Certified correlations of the spin-(½, 1, ½, ½, 3/2) Heisenberg chain of linked pentagons

Each cell n ∈ ℤ has spins aₙ, bₙ, cₙ, dₙ and fₙ of lengths ½, 1, ½, ½ and 3/2 (ħ = 1), and

H = Σₙ [aₙ·bₙ + bₙ·dₙ + dₙ·fₙ + aₙ·cₙ + cₙ·fₙ + 2 fₙ·aₙ₊₁].

Bound the mean of O = cₙ·fₙ, averaged over n, in every ground state, and then other correlations.

Bounds, including those on probabilities, are rounded outwards (lower ones down, upper ones up). Widths and probabilities come from the printed bounds.

The spectrum of O runs from −1.25 to 0.75. A matrix-product state of bond dimension χ = 48 has energy at most U = −5.6371 per cell. A ground state of H is a trial state for H + tΣₙO, so if that operator's energy is at least L(t), then t⟨O⟩ ≥ L(t) − U.

For t = −0.5, that operator is the sum of the translates of

K = a₂·b₂ + b₂·d₂ + d₂·f₂ + a₂·c₂ + 0.5 c₂·f₂ + 2 f₁·a₂.

The lowest sectors of K begin at −4.735 for total spin ½, −4.999 for 3/2 and −5.154 for 5/2. So ⟨O⟩ ≤ (−5.154 + 5.6371)/(−0.5) ≤ −0.966.

Averaged over translations, any state's density matrix on the consecutive sites a₁, b₁, c₁, d₁, f₁, a₂, b₂, c₂, d₂ (written a₁…d₂) has equal marginals on its first and last four spins. Minimizing the energy over all such matrices, at round values of t picked with hindsight from the optimization below, gives:

t | L(t) | ⟨O⟩
−1 | −4.780 | ≤ −0.857
−0.5 | −5.053 | ≤ −1.168
−0.2 | −5.4072 | ≤ −1.149
1 | −6.879 | ≥ −1.242
2 | −8.120 | ≥ −1.242
5 | −11.859 | ≥ −1.245

With t optimized for each side, and shown rounded, the interval closes as follows. Each row rests on separate certificates, which are not printed. At infinite t, H drops out, which leaves a bound on O alone, such as an end of its spectrum. Widths are fractions of the operator's spectral range.

best cluster tried of each length, by L(0) | L(0) | best t (lower, upper) | ⟨O⟩ | width | time
f₁…f₂ | −5.766 | ∞, −0.84 | −1.25 to −1.042 | 10% | 0.2 s
b₁…c₂ | −5.699 | ∞, −0.7098 | −1.25 to −1.111 | 7.0% | 0.3 s
a₁…c₂ | −5.667 | 5.0, −0.57 | −1.248 to −1.139 | 5.5% | 0.5 s
a₁…d₂ | −5.649 | 1.434, −0.43 | −1.241 to −1.170 | 3.6% | 1 s

Without any U, a₁…d₂ allows −1.25 to 0.75; with U = −3.819 (χ = 1), −1.25 to 0.75; with U = −5.221 (χ = 2), −1.25 to −0.621; with U = −5.621 (χ = 4), −1.248 to −1.138.

The same method bounds other means. The last two columns, from the density matrix that gives L(0) and from the trial state, are uncertified.

operator | spectral range | proved on a₁…d₂ | width | at L(0) | trial state
aₙ·bₙ | 1.5 | −0.499 to −0.315 | 12% | −0.409 | −0.416
bₙ·dₙ | 1.5 | −0.753 to −0.561 | 13% | −0.662 | −0.661
dₙ·fₙ | 2 | −1.063 to −0.869 | 9.7% | −0.973 | −0.973
aₙ·cₙ | 1 | −0.096 to 0.029 | 13% | −0.033 | −0.011
cₙ·fₙ | 2 | −1.241 to −1.170 | 3.6% | −1.215 | −1.223
fₙ·aₙ₊₁ | 2 | −1.212 to −1.134 | 3.9% | −1.178 | −1.177
bₙ·cₙ | 1.5 | −0.345 to −0.125 | 15% | −0.235 | −0.247
cₙ·dₙ | 1 | 0.171 to 0.227 | 5.6% | 0.203 | 0.206
dₙ·aₙ₊₁ | 1 | 0.184 to 0.230 | 4.6% | 0.210 | 0.210

These averages over n have consequences, such as the following. The spins aₙ and bₙ add up to ½ with mean probability 54.3 to 66.6%. The spins bₙ and dₙ are entangled for at least some n, as −0.561 < −0.5, the limit for separable states. The spins dₙ and fₙ are entangled for at least some n, as −0.869 < −0.75. The spins cₙ and fₙ are entangled for at least some n, as −1.17 < −0.75. The sign of ⟨aₙ·cₙ⟩ stays open.